Li²⁺ in a spherical cavity with a screening cloud and a Robin wall: local-energy bounds

In atomic units, H = −½∇² − 3/r + 4.5 − 1.5r² acts in the 3D continuum region r < 1, with ∂ψ/∂r = −ψ at r = 1. The terms after the first two are the potential of a uniform cloud of charge −3 that fills the ball. Bound E, the lowest level with ℓ = 1, from both sides. Levels are counted within that sector.

Bounds are rounded outwards (lower ones down, upper ones up). Gaps come from the printed numbers.

Put r = x and write the radial function as r f(x). On 0 < x < 1,
  Hf = [−x f″ − 4f′ − (6 − 9x + 3x³)f]/(2x).
The boundary condition is f′(1) = −2f(1). If f > 0 inside, E lies between the extremes of the local energy e = Hf/f (Barta). For e to stay finite, f needs f′(0) = −(3/2)f(0) (the cusp).

For f = a₀ + a₁x + a₂x² that means 3a₀ + 2a₁ = 0 and 2a₀ + 3a₁ + 4a₂ = 0, so f = 8 − 12x + 5x². Then e = (94 − 138x + 21x² + 36x³ − 15x⁴)/(16 − 24x + 10x²), which is least at x = 1 and greatest near x = 0.04, so −1 ≤ E ≤ 5.88.

Degree 3 allows:
  f = 10 − 15x + 10x² − 3x³,
  f′ = −15 + 20x − 9x²,
  f″ = 20 − 18x,
  2x·Hf = 80x − 141x² + 78x³ + 18x⁴ − 30x⁵ + 9x⁶,
  e = (80 − 141x + 78x² + 18x³ − 30x⁴ + 9x⁵)/(20 − 30x + 20x² − 6x³).
Expand both polynomials in x^j(1 − x)^(5 − j):
j | numerator | denominator | ratio
0 | 80 | 20 | 4.00
1 | 259 | 70 | 3.70
2 | 314 | 100 | 3.14
3 | 206 | 74 | 2.78
4 | 76 | 28 | 2.71
5 | 14 | 4 | 3.50
The denominators are positive, so f has no other zero and e is a weighted mean of the ratios. Rows 4 and 0 prove 2.71 ≤ E ≤ 4.00.

Degree 5 does better:
  f = 276 − 414x + 325x² − 175x³ + 50x⁴ − 5x⁵,
  f′ = −414 + 650x − 525x² + 200x³ − 25x⁴,
  f″ = 650 − 1050x + 600x² − 100x³,
  2x·Hf = 1718x − 2526x² + 1747x³ − 433x⁴ − 495x⁵ + 480x⁶ − 150x⁷ + 15x⁸,
  e = (1718 − 2526x + 1747x² − 433x³ − 495x⁴ + 480x⁵ − 150x⁶ + 15x⁷)/(552 − 828x + 650x² − 350x³ + 100x⁴ − 10x⁵).
Expand both polynomials in x^j(1 − x)^(7 − j):
j | numerator | denominator | ratio
0 | 1718 | 552 | 3.1123
1 | 9500 | 3036 | 3.1291
2 | 22669 | 7274 | 3.1164
3 | 30542 | 9800 | 3.1165
4 | 24853 | 7960 | 3.1222
5 | 12055 | 3862 | 3.1214
6 | 3198 | 1026 | 3.1170
7 | 356 | 114 | 3.1228
Rows 0 and 1, rounded outwards, prove 3.1123 ≤ E ≤ 3.1292. Subdivision sharpens that to 3.1123 ≤ E ≤ 3.1229, with e least at x = 0.

The next level in the sector is Δ ≈ 13.0 higher. Polynomials fitted to flatten e about a numerical solution's energy, checked exactly, give:
degree | lower | upper | gap/Δ | seconds
4 | 3.094 | 3.142 | 0.0037 | 0.007
6 | 3.1189 | 3.1214 | 1.9e-4 | 0.01
8 | 3.120202 | 3.120229 | 2.1e-6 | 0.01
10 | 3.120215254 | 3.120215334 | 6.2e-9 | 0.02

At E ≈ 3.120 the eigenfunction's series begins 1 − 1.5x + 1.18x² − 0.622x³ + 0.142x⁴ + 0.0483x⁵, and f/276 begins 1 − 1.5x + 1.18x² − 0.634x³ + 0.181x⁴ − 0.0181x⁵. The printed f of degree 5 has ⟨r⟩ ≈ 0.7494, against 0.7494 for the eigenfunction (both uncertified). Its bounds are 8.2e-4 Δ apart, while its mean energy is only 1.0e-9 Δ above E (from unrounded values).

Local-energy bounds on the same level with ∂ψ/∂r = −σψ at r = 1:
σ | lower | upper
0 | 1.672 | 1.673
1 | 3.120 | 3.121
10 | 6.896 | 6.897
∞ (ψ = 0) | 8.319 | 8.320